Consistent marginals for the spin-(½, 1) Heisenberg two-leg ladder with a field along z

Each cell n ∈ ℤ has spins aₙ and bₙ of lengths ½ and 1 (ħ = 1), and

H = Σₙ [aₙ·aₙ₊₁ + bₙ·bₙ₊₁ − 1.5 aₙ·bₙ − 0.5 (aᶻₙ + bᶻₙ)].

Bound the ground-state energy per cell, e, by requiring a cluster's density matrix to look translation invariant.

Gaps and percentages come from the printed, rounded numbers, unless stated otherwise.

On the consecutive sites b₁, a₂, b₂, a₃, b₃ (written b₁…b₃), sharing each term equally among its copies gives

K = a₂·a₃ + (1/2) (b₁·b₂ + b₂·b₃) − (3/4) (a₂·b₂ + a₃·b₃) − (1/4) (aᶻ₂ + aᶻ₃) − (1/6) (bᶻ₁ + bᶻ₂ + bᶻ₃),

whose translates add up to H. The lowest sectors of K begin at −2.500 for total Sᶻ = −1 (22 states), −2.671 for 0 (26) and −2.84203 for 1 (22). So e ≥ −2.843 (bounds are verified and rounded outwards). Averaged over translations, the true state has the same reduced density matrix (marginal) on b₁a₂b₂ and b₂a₃b₃, and minimizing ⟨K⟩ under that condition raises the bound to −2.677. To see what matters, each row below requires one more operator to have the same mean on all its copies in the cluster. Each was picked for its gain and simplicity, from up to 13 tried at that step. Any last rows that gained almost nothing are left out.

operator | copies' means in the previous optimal density matrix | e ≥ | part of the full gain so far | lost if only this row is dropped (from unrounded values)
bᶻₙ | 0.73, −0.49, 0.70 | −2.703 | 84% | 1%
aₙ·bₙ | 0.413, 0.434 | −2.696 | 89% | 4%
bᶻₙ(bᶻₙ₊₁)² | 0.043, −0.021 | −2.692 | 91% | 3%

The multipliers of these conditions add terms that cancel between translates. Rounded, they give the certificate

K′ = a₂·a₃ + 0.5 b₁·b₂ + 0.5 b₂·b₃ − 1.38 a₂·b₂ − 0.12 a₃·b₃ − 0.25 aᶻ₂ − 0.25 aᶻ₃ − 0.14 bᶻ₁ − 0.24 bᶻ₂ − 0.12 bᶻ₃ + 0.08 bᶻ₁(bᶻ₂)² − 0.08 bᶻ₂(bᶻ₃)².

The lowest sectors of K′ begin at −2.7003 for total Sᶻ = −1, −2.694 for 0 and −2.687 for 1. So e ≥ −2.701. The last row's −2.692 uses the multipliers before rounding, and the full −2.677 uses all the conditions, in separate certificates.

On a₁…b₃, equal shares give −2.802, and equal marginals on a₁…b₂ and a₂…b₃ give −2.536.

operator | copies' means in the previous optimal density matrix | e ≥ | part of the full gain so far | lost if only this row is dropped (from unrounded values)
bᶻₙ | 0.78, −0.58, 0.78 | −2.603 | 75% | 20%
aₙ·bₙ | 0.452, 0.422, 0.452 | −2.592 | 79% | 12%
aᶻₙ | 0.19, −0.001, 0.19 | −2.572 | 86% | 3%
(bᶻₙ)² | 0.51, 0.60, 0.51 | −2.565 | 89% | 2%
bᶻₙaᶻₙ₊₁ | −0.154, −0.099 | −2.561 | 91% | 1%
bˣₙaˣₙ₊₁ + bʸₙaʸₙ₊₁ | −0.387, −0.308 | −2.557 | 92% | 2%
aᶻₙbᶻₙ₊₁ | −0.109, −0.154 | −2.554 | 93% | 1%

Rounded, the multipliers of these conditions give

K″ = 0.5 a₁·a₂ + 0.5 a₂·a₃ + 0.5 b₁·b₂ + 0.5 b₂·b₃ + 0.12 a₁·b₁ − 1.8 a₂·b₂ + 0.18 a₃·b₃ − 0.1 aᶻ₁ − 0.28 aᶻ₂ − 0.12 aᶻ₃ − 0.1 bᶻ₁ − 0.3 bᶻ₂ − 0.1 bᶻ₃ − 0.02 (bᶻ₁)² + 0.06 (bᶻ₂)² − 0.04 (bᶻ₃)² − 0.12 bᶻ₁aᶻ₂ + 0.12 bᶻ₂aᶻ₃ − 0.1 (bˣ₁aˣ₂ + bʸ₁aʸ₂) + 0.1 (bˣ₂aˣ₃ + bʸ₂aʸ₃) + 0.12 aᶻ₁bᶻ₂ − 0.12 aᶻ₂bᶻ₃.

The lowest sectors of K″ begin at −2.558 for total Sᶻ = −3/2, −2.5595 for −½ and −2.554 for ½. So e ≥ −2.560. The last row's −2.554 uses the multipliers before rounding, and the full −2.536 uses all the conditions, in separate certificates.

Matrix-product states of bond dimension χ give e ≤ −2.282 (χ = 2), −2.402 (χ = 4), −2.427 (χ = 8), −2.435 (χ = 16) and −2.436 (χ = 32). The best product state found has −2.059, so the correlation energy is about 0.377. The table's three lower bounds impose no condition, equal means for the terms of H, and equal marginals. The gap from the third to −2.436 is given relative to the correlation energy.

best cluster tried of each length | states | no condition | terms of H | marginals | gap | time
a₁…b₂ | 36 | −3.112 | −3.112 | −3.112 | 179% | 0.4 s
b₁…b₃ | 108 | −2.843 | −2.696 | −2.677 | 64% | 0.1 s
a₁…b₃ | 216 | −2.802 | −2.572 | −2.536 | 27% | 0.1 s
b₁…b₄ | 648 | −2.651 | −2.554 | −2.515 | 21% | 2 s

Hence −2.515 ≤ e ≤ −2.436. The lower bound comes from the marginals on b₁…b₄, by a separate certificate that is not printed. On b₁…b₄, operators outside H close 33% of the gap left at −2.554.

uncertified mean | optimum on 5 spins | on 7 | trial state
aₙ·aₙ₊₁ | −0.568 | −0.396 | −0.364
bₙ·bₙ₊₁ | −1.450 | −1.392 | −1.306
aₙ·bₙ | 0.421 | 0.458 | 0.464
aᶻₙ | 0.023 | 0.037 | 0.062
bᶻₙ | 0.034 | 0.042 | 0.081
bᶻₙ(bᶻₙ₊₁)² | 0.007 | 0.009 | 0.023

The optimum has entropy 1.56 bits on b₁…b₃ but 2.46 on b₁a₂b₂, a drop that no translation-invariant state can have. On b₁…b₄ the drop is 1.1 bits.

With coefficient g on O = aᶻₙ + bᶻₙ, equal marginals within a₁…b₃ and freshly optimized trial states with χ ≤ 16 give:

g | e ≥ | e ≤ | product state | gap | ⟨O⟩ at the optimum | in the trial state
−0.25 | −2.518 | −2.410 | −2.015 | 27% | 0.041 | 0.059
−0.5 | −2.536 | −2.435 | −2.059 | 27% | 0.120 | 0.144
−0.75 | −2.582 | −2.482 | −2.134 | 29% | 0.247 | 0.239
−1 | −2.659 | −2.555 | −2.237 | 33% | 0.368 | 0.340
−1.5 | −2.891 | −2.778 | −2.531 | 46% | 0.500 | 0.557